Glauber dynamics of the Ising ferromagnet in a field on the honeycomb bilayer

Every site of the honeycomb bilayer (each site has 3 in-plane bonds and 1 interlayer bond) has a spin + or −. A configuration's weight has a factor 5/4 per in-plane bond with equal spins, 2 per interlayer bond with equal spins and 2 per +. At rate 1 each site is redrawn given the rest. Bound the generator's least nonzero decay rate Δ, for all large periodic systems whose sides are multiples of 6 cells.

All bounds and ranges are rounded outwards (lower limits down, upper ones up). The percentage width comes from the printed bounds.

Dobrushin's bound. A one-site difference between two coupled copies heals at rate 1. It spreads to a neighbour no faster than its influence, the total variation by which it changes that neighbour's law. So Δ ≥ 1 − Σ influence. Throughout, outside neighbours are treated as independent, even if shared or adjacent, which only adds cases. A site's law, as one neighbour (the partner) changes, with one row for each value of its odds:
other neighbours | odds +:− without the partner | P(+) if the partner is +, − | influence (decimals rounded up)
in-plane bond:
in-plane ++, interlayer + | 25:4 | 125/141, 5/6 | 5/94
in-plane ++, interlayer − | 25:16 | 125/189, 5/9 | 20/189
in-plane +−, interlayer + | 4:1 | 5/6, 16/21 | 1/14
in-plane +−, interlayer − | 1:1 | 5/9, 4/9 | 1/9
in-plane −−, interlayer + | 64:25 | 16/21, 256/381 | 80/889
in-plane −−, interlayer − | 16:25 | 4/9, 64/189 | 20/189
interlayer bond:
in-plane +++ | 125:32 | 125/141, 125/189 | 2000/8883
in-plane ++− | 5:2 | 5/6, 5/9 | 5/18
in-plane +−− | 8:5 | 16/21, 4/9 | 20/63
in-plane −−− | 128:125 | 256/381, 64/189 | 0.3333
With the largest influences rounded up, 1 − (3·1/9 + 1·0.3333) gives Δ ≥ 0.333.

Pairs. Minus the generator is a sum H of projectors hₓ = 1 − (conditional average over site x), which commute unless adjacent, so H² ≥ H + Σ{h,h′} over bonds. Also {h,h′} ≥ −c(h + h′), with c the two sites' maximal correlation given the rest. The largest distinct values:
bond | their odds without each other | joint weights | c²
in-plane | 1:1, 1:1 | [[5,4], [4,5]] | 9²/(9·9·9·9) = 1/81
interlayer | 128:125, 128:125 | [[16384,8000], [8000,15625]] | 0.11108
So the largest c on each bond equals the largest influence, and this gains nothing on Dobrushin.

The coefficient of h may depend on the other sites, which h leaves alone. An exact check shows {h,h′} + ah + a′h′ ≥ 0 with these a, listed by the site's odds without its partner, for partner +, −:
in-plane bond: 25:4 → 0.08, 0.02; 25:16 → 0.15, 0.06; 64:25 → 0.12, 0.05; 4:1 → 0.09, 0.04; 16:25 → 0.17, 0.09; 1:1 → 0.17, 0.07
interlayer bond: 125:32 → 0.32, 0.13; 128:125 → 0.42, 0.3; 5:2 → 0.37, 0.17; 8:5 → 0.37, 0.26
Over its bonds, a site's a add up, for example, to 3·0.08 + 0.32 = 0.56 amid in-plane +++, interlayer +; 3·0.15 + 0.13 = 0.58 amid in-plane +++, interlayer −; 0.02 + 2·0.09 + 0.37 = 0.57 amid in-plane ++−, interlayer +; 0.06 + 2·0.17 + 0.17 = 0.57 amid in-plane ++−, interlayer −; 0.12 + 2·0.04 + 0.37 = 0.57 amid in-plane +−−, interlayer +; 0.17 + 2·0.07 + 0.26 = 0.57 amid in-plane +−−, interlayer −; 3·0.05 + 0.42 = 0.57 amid in-plane −−−, interlayer +. The largest possible sum is 0.58, so Δ ≥ 0.42.

Clusters. A semidefinite program shares the products in H² among the bonds and the connected sets of k sites, so that each set's Σb{h,h′} + Σah is ≥ 0 for every boundary. Then Δ ≥ 1 − Σa, summed over the sets that contain a site.
k | shapes | boundary cases | Δ ≥ (each a constant) | Δ ≥ (each a depends on the neighbours) | unknowns in the latter | seconds
2 | 2 | 31 | 0.333 | 0.453 | 20 | 0.02
3 | 2 | 187 | 0.358 | 0.494 | 81 | 0.3
4 | 6 | 1097 | 0.385 | 0.505 | 207 | 8
Without the positive products of non-neighbours, k = 4 gives 0.470.

Upper bound. Δ ≤ ⟨H²⟩/⟨H⟩ for any test function. Take Σεₓuₓ, with u = 1, −1 on +, − and ε of one sign. With dₓ = hₓuₓ, the ratio is 1 + 2Σ_bonds Re(ε*ε′)⟨dd′⟩/Σ_sites |ε|²⟨d²⟩. Each average lies between its extremes over all boundary conditions of a surrounding patch:
patch | ⟨d²⟩ | ⟨dd′⟩ in-plane | ⟨dd′⟩ interlayer | Δ ≤
8 sites (0.01 s) | 0.562 to 0.676 | −0.0666 to −0.0361 | −0.192 to −0.141 | 0.632
10 sites (0.02 s) | 0.564 to 0.665 | −0.0582 to −0.0376 | −0.186 to −0.142 | 0.617
14 sites (0.03 s) | 0.57 to 0.642 | −0.0497 to −0.0394 | −0.175 to −0.144 | 0.592
20 sites (0.4 s) | 0.578 to 0.602 | −0.0468 to −0.04 | −0.159 to −0.148 | 0.555
Per cell, the last is 1 + (−12·0.04 − 4·0.148)/(4·0.602). So 0.505 ≤ Δ ≤ 0.555, a width of 9.0% of the upper bound.